A waveguide of width 4 with one bulge

x | 0 | 2 | 6 | 7 | 11 | 17 | 18 | 20
ceiling | 4 | 5 | 4 | 3 | 4 | 3 | 3 | 4
floor | 0 | −1 | 0 | 1 | 0 | 1 | 1 | 0

Two hard walls run straight between these heights, and level beyond them. Bound the eigenvalues λₙ of −∇² below the continuum.

Bounds are rounded outwards (lower ones down, upper ones up). Gaps and percentages come from the printed numbers.

The continuum's edge is π²/16 = 0.6168503. A cross-section of width w costs at least V = π²/w², so the lowest level of −f″ + Vf is a lower bound. Trial states f(x) times the local transverse ground state instead see W = V + (π²(a² + ab + b²)/3 + (a − b)²/4)/w², where a and b are the floor's and ceiling's slopes. So every level of −f″ + Wf is an upper bound (Born–Huang).

x | w | a, b | Ww²
0 to 2 | 4 to 6 | −1/2, 1/2 | 13π²/12 + 1/4 = 10.94
2 to 6 | 6 to 4 | 1/4, −1/4 | 49π²/48 + 1/16 = 10.14
6 to 7 | 4 to 2 | 1, −1 | 4π²/3 + 1 = 14.16
7 to 11 | 2 to 4 | −1/4, 1/4 | 49π²/48 + 1/16 = 10.14
11 to 17 | 4 to 2 | 1/6, −1/6 | 109π²/108 + 1/36 = 9.989
17 to 18 | 2 | 0, 0 | π² = 9.870
18 to 20 | 2 to 4 | −1/2, 1/2 | 13π²/12 + 1/4 = 10.94

At the energy edge − κ², the solution that decays on the left starts with f′/f = κ. By Sturm, a level lies lower exactly if f has a node or ends with f′/f < −κ. In unit steps, integrate with each step's least V at κ = 0.42, and with its largest W at κ = 0.21. The integration carries unrounded values.

to x | w there | least V | f′/f | largest W | f′/f
1 | 5 | 0.395 | 0.262 | 0.684 | 0.264
2 | 6 | 0.274 | 0.067 | 0.438 | 0.096
3 | 11/2 | 0.274 | −0.102 | 0.335 | −0.147
4 | 5 | 0.326 | −0.247 | 0.406 | −0.385
5 | 9/2 | 0.395 | −0.391 | 0.501 | −0.757
6 | 4 | 0.487 | −0.561 | 0.634 | −2.697
7 | 2 | 0.617 | −0.837 | 3.540 | node
8 | 5/2 | 1.579 | 0.010 | 2.534 | –
9 | 3 | 1.097 | 0.548 | 1.622 | –
10 | 7/2 | 0.806 | 0.587 | 1.126 | –
11 | 4 | 0.617 | 0.485 | 0.828 | –
12 | 11/3 | 0.617 | 0.447 | 0.743 | –
13 | 10/3 | 0.734 | 0.508 | 0.899 | –
14 | 3 | 0.888 | 0.623 | 1.110 | –
15 | 8/3 | 1.097 | 0.769 | 1.405 | –
16 | 7/3 | 1.388 | 0.941 | 1.835 | –
17 | 2 | 1.813 | 1.147 | 2.497 | –
18 | 2 | 2.467 | 1.406 | 2.467 | –
19 | 3 | 1.097 | 0.901 | 2.736 | –
20 | 4 | 0.617 | 0.577 | 1.216 | –

The first ends above −0.42 with no node, so no level is below 0.4404. The second has a node, so λ₁ ≤ 0.5728. These and finer steps give these levels, where with V only the first is a bound:

step | levels with V | with W
1 | 0.4418 | 0.5685
1/4 | 0.4734 | 0.5209
1/32 | 0.4839 | 0.5090

Cutting off a lead 1.5 widths down with a Robin wall of coefficient κ leaves a tail that costs at least its threshold minus κ². So λₙ is at least the smaller of that and the cut region's n-th level, which finite elements bound by Lehmann–Goerisch. The same functions, with tails that decay at the rate κ, give upper bounds. Binding is the edge minus the upper bound.

n | κ | lower | upper | binding/edge | gap/binding
1 | 0.339 | 0.501884 | 0.501886 | 18.6% | 0.0017%

Neumann cuts at x = 0 and 20 leave level 2 at or above 0.9115, so exactly one level lies below the edge. Of the binding energy of λ₁, in steps of 1/32, V gives 116%, and W gives 94%.